Moment hierarchy for the spin-1/2 XYZ model in a field on the triangle-decorated lonsdaleite lattice, J = (1, 1, 1, 1), η = 0.8, Δ = 0.2, h = 1

Spins 1/2 with Pauli matrices X, Y, Z sit on the infinite lonsdaleite lattice with an extra site joined to both ends of every bond. Its 3D cell has twelve sites (A1 to A4, B1 to B6, C1, C2), and A4(−1,0,0) is A4 shifted by (−1,0,0) cells. Each cell's 24 bonds form four symmetry classes:
class 1, J₁ = 1: A1–A4, A1–A4(−1,0,0), A1–A4(0,1,0), A2–A3, A2–A3(−1,0,0), A2–A3(0,1,0) (original bonds, making sheets)
class 2, J₂ = 1: A1–B1, A1–B2, A1–B5, A2–B3, A2–B4, A2–B6, A3–B3, A3–B4(0,−1,0), A3–B6(1,0,0), A4–B1(0,−1,0), A4–B2, A4–B5(1,0,0) (making sheets)
class 3, J₃ = 1: A1–A2, A3–A4(0,0,1) (original bonds, making dimers)
class 4, J₄ = 1: A1–C1, A2–C1, A3–C2, A4–C2(0,0,−1) (making three-site paths)
H = Σ J (XᵢXⱼ + η YᵢYⱼ + Δ ZᵢZⱼ) − h Σ Zᵢ counts each bond once, with η = 0.8, Δ = 0.2 and h = 1. Bound the ground-state energy per site, e.

Bounds and proved ranges are rounded outwards (lower ends down, upper ends up), and the levels in the term-by-term sum down. Gaps and percentages come from the printed numbers.

Let x₁, x₂, x₃, x₄ be the means of ⟨XX⟩ over each class, y₁, y₂, y₃, y₄ those of ⟨YY⟩ over each class, z₁, z₂, z₃, z₄ those of ⟨ZZ⟩ over each class and m(A), m(B), m(C) those of ⟨Z⟩ over each letter's sites. Then e = 0.5 x₁ + x₂ + (1/6)x₃ + (1/3)x₄ + 0.4 y₁ + 0.8 y₂ + (2/15)y₃ + (4/15)y₄ + 0.1 z₁ + 0.2 z₂ + (1/30)z₃ + (1/15)z₄ − (1/3)m(A) − 0.5 m(B) − (1/6)m(C). Let each bond take the field 0.125 |J| from an A site, 0.5 |J| from a B site and 0.5 |J| from a C site. One bond splits into blocks with ZZ = −1 and 1, with levels −2, 1.6, 0.2 ± √0.1025 in classes 1 and 3; −0.2 ± √3.380625, 0.2 ± √0.430625 in classes 2 and 4. Term by term, e ≥ −(2/3) × 2 − (4/3) × 2.0387 = −4.0516.

Any state bounds e from above. These repeat a unit along the given cell vectors, perhaps with commuting or disjoint gates on top, so that interval arithmetic can evaluate them on the infinite lattice.
optimized unit | repeated by | e ≤
twelve unentangled spins | (1,0,0) (0,1,0) (0,0,1) | −1.3347
twelve spins with 24 commuting gates exp(−iθSᶻSᶻ), one a bond, in local axes | (1,0,0) (0,1,0) (0,0,1) | −1.4583
one 12-site cluster | (1,0,0) (0,1,0) (0,0,1) | −1.4328
one 12-site cluster joined by three 4-site gates | (1,0,0) (0,1,0) (0,0,1) | −1.4936

The matrix ⟨P†Q⟩ over any list of operators is positive semidefinite in every state. A ground state averaged over symmetries keeps its energy, so entries can be equated under translations and 24 point operations, and many vanish or coincide by spin symmetries and time reversal. Optimizing over the remaining entries, or moments, is a semidefinite program, whose dual certificate is verified in interval arithmetic. Lists are centred on A1, B1 and C1, with 1 included, and reach is the sum of an operator's sites' distances from the centre, in bonds. For example, with A1, A4, B1, A2 as sites 0 to 3, the matrix's real part includes
P \ Q | X₀ | X₁ | X₂ | iZ₀Y₂ | iZ₀Y₃
X₀ | 1 | x₁ | x₂ | y₂ | y₃
X₁ | x₁ | 1 | ⟨X₁X₂⟩ | 0 | 0
X₂ | x₂ | ⟨X₁X₂⟩ | 1 | −z₂ | 0
iZ₀Y₂ | y₂ | 0 | −z₂ | 1 | ⟨Y₂Y₃⟩
iZ₀Y₃ | y₃ | 0 | 0 | ⟨Y₂Y₃⟩ | 1

rung | operators added (how many at each centre) | moments | e ≥ | relative gap to −1.4936 | seconds
1 | X, Y, Z to reach 1 (27+9+9); H's own bond strings to reach 1 (24+6+6) | 77 | −1.7070 | 14% | <0.1
2 | X, Y, Z to reach 2 (99+45+45); H's own bond strings to reach 2 (36+9+9) | 437 | −1.6934 | 13% | 0.3
3 | other Pauli strings on bonds to reach 2 (72+18+18) | 736 | −1.5916 | 6.6% | 0.7
4 | H's own bond strings to reach 4 (144+63+63); other Pauli strings on bonds to reach 4 (288+126+126) | 3763 | −1.5696 | 5.1% | 19

Starting from rung 3's −1.5916, each group of operators is either dropped or extended by one shell, and the extensions' gains were used to choose rung 4:
operators | e ≥ if dropped | next reach (how many) | moments | e ≥ if extended
X, Y, Z | −1.6316 | 3 (282+153+153) | 1756 | −1.5860
H's own bond strings | −1.6291 | 3 (108+45+45) | 1540 | −1.5849
other Pauli strings on bonds | −1.6934 | 3 (216+90+90) | 1815 | −1.5713
Dropping other Pauli strings on bonds costs most, 0.1018 or 104% of that rung's gap. Of the extensions that were run, that of other Pauli strings on bonds gains most, 0.0203 or 21% of that rung's gap.

Rung 4 raises the −4.0516 found by hand to −1.5696, with a separate certificate that isn't printed. So −1.5696 ≤ e ≤ −1.4936, which is 0.1589 to 0.2349 below the unentangled state's −1.3347. Minimizing and maximizing a mean under rung 3 and e ≤ −1.4936 bounds it too.
symmetry-averaged mean | rung 4, uncertified | best trial state | proved range
x₁ | −0.481 | −0.672 | −0.923 to 0.183
x₂ | −0.191 | −0.104 | −0.530 to 0.020
x₃ | −0.481 | −0.679 | not run
x₄ | −0.191 | −0.104 | not run
y₁ | −0.331 | −0.073 | not run
y₂ | −0.202 | −0.237 | not run
y₃ | −0.331 | −0.115 | not run
y₄ | −0.202 | −0.223 | not run
z₁ | −0.206 | −0.073 | not run
z₂ | −0.153 | −0.136 | not run
z₃ | −0.206 | −0.104 | not run
z₄ | −0.153 | −0.137 | not run
m(A) | −0.081 | −0.108 | not run
m(B) | 0.842 | 0.899 | not run
m(C) | 0.842 | 0.905 | ≥ −0.060
XX on A1–B3 (2 steps) | 0.006 | not run | −0.541 to 0.600
XX on A1–B1(0,−1,0) (2 steps) | 0.005 | not run | −0.422 to 0.421
XX on A1–A2(0,0,−1) (3 steps) | −0.411 | not run | −0.989 to 0.955
XX on A1–B3(0,0,−1) (3 steps) | −0.021 | not run | not run
XX on A1–B4(1,0,0) (4 steps) | −0.043 | not run | not run

At other values of h, rung 3 and a state with commuting gates, its repeating unit and angles chosen afresh for each row, give these bounds, beside some of the rung's uncertified means:
h | e ≥ | e ≤ | relative gap | m(A) | m(B) | m(C) | XX on A1–B3
0.25 | −1.2997 | −1.0993 | 18% | −0.06 | 0.28 | 0.28 | −0.01
0.5 | −1.3627 | −1.1556 | 18% | −0.11 | 0.55 | 0.55 | 0.05
0.75 | −1.4651 | −1.3069 | 12% | −0.12 | 0.76 | 0.76 | 0.06
1.25 | −1.7317 | −1.6163 | 7.1% | −0.04 | 0.89 | 0.89 | 0.03
1.5 | −1.8818 | −1.7803 | 5.7% | 0.01 | 0.92 | 0.92 | 0.02
2 | −2.2045 | −2.1246 | 3.8% | 0.10 | 0.95 | 0.95 | 0.02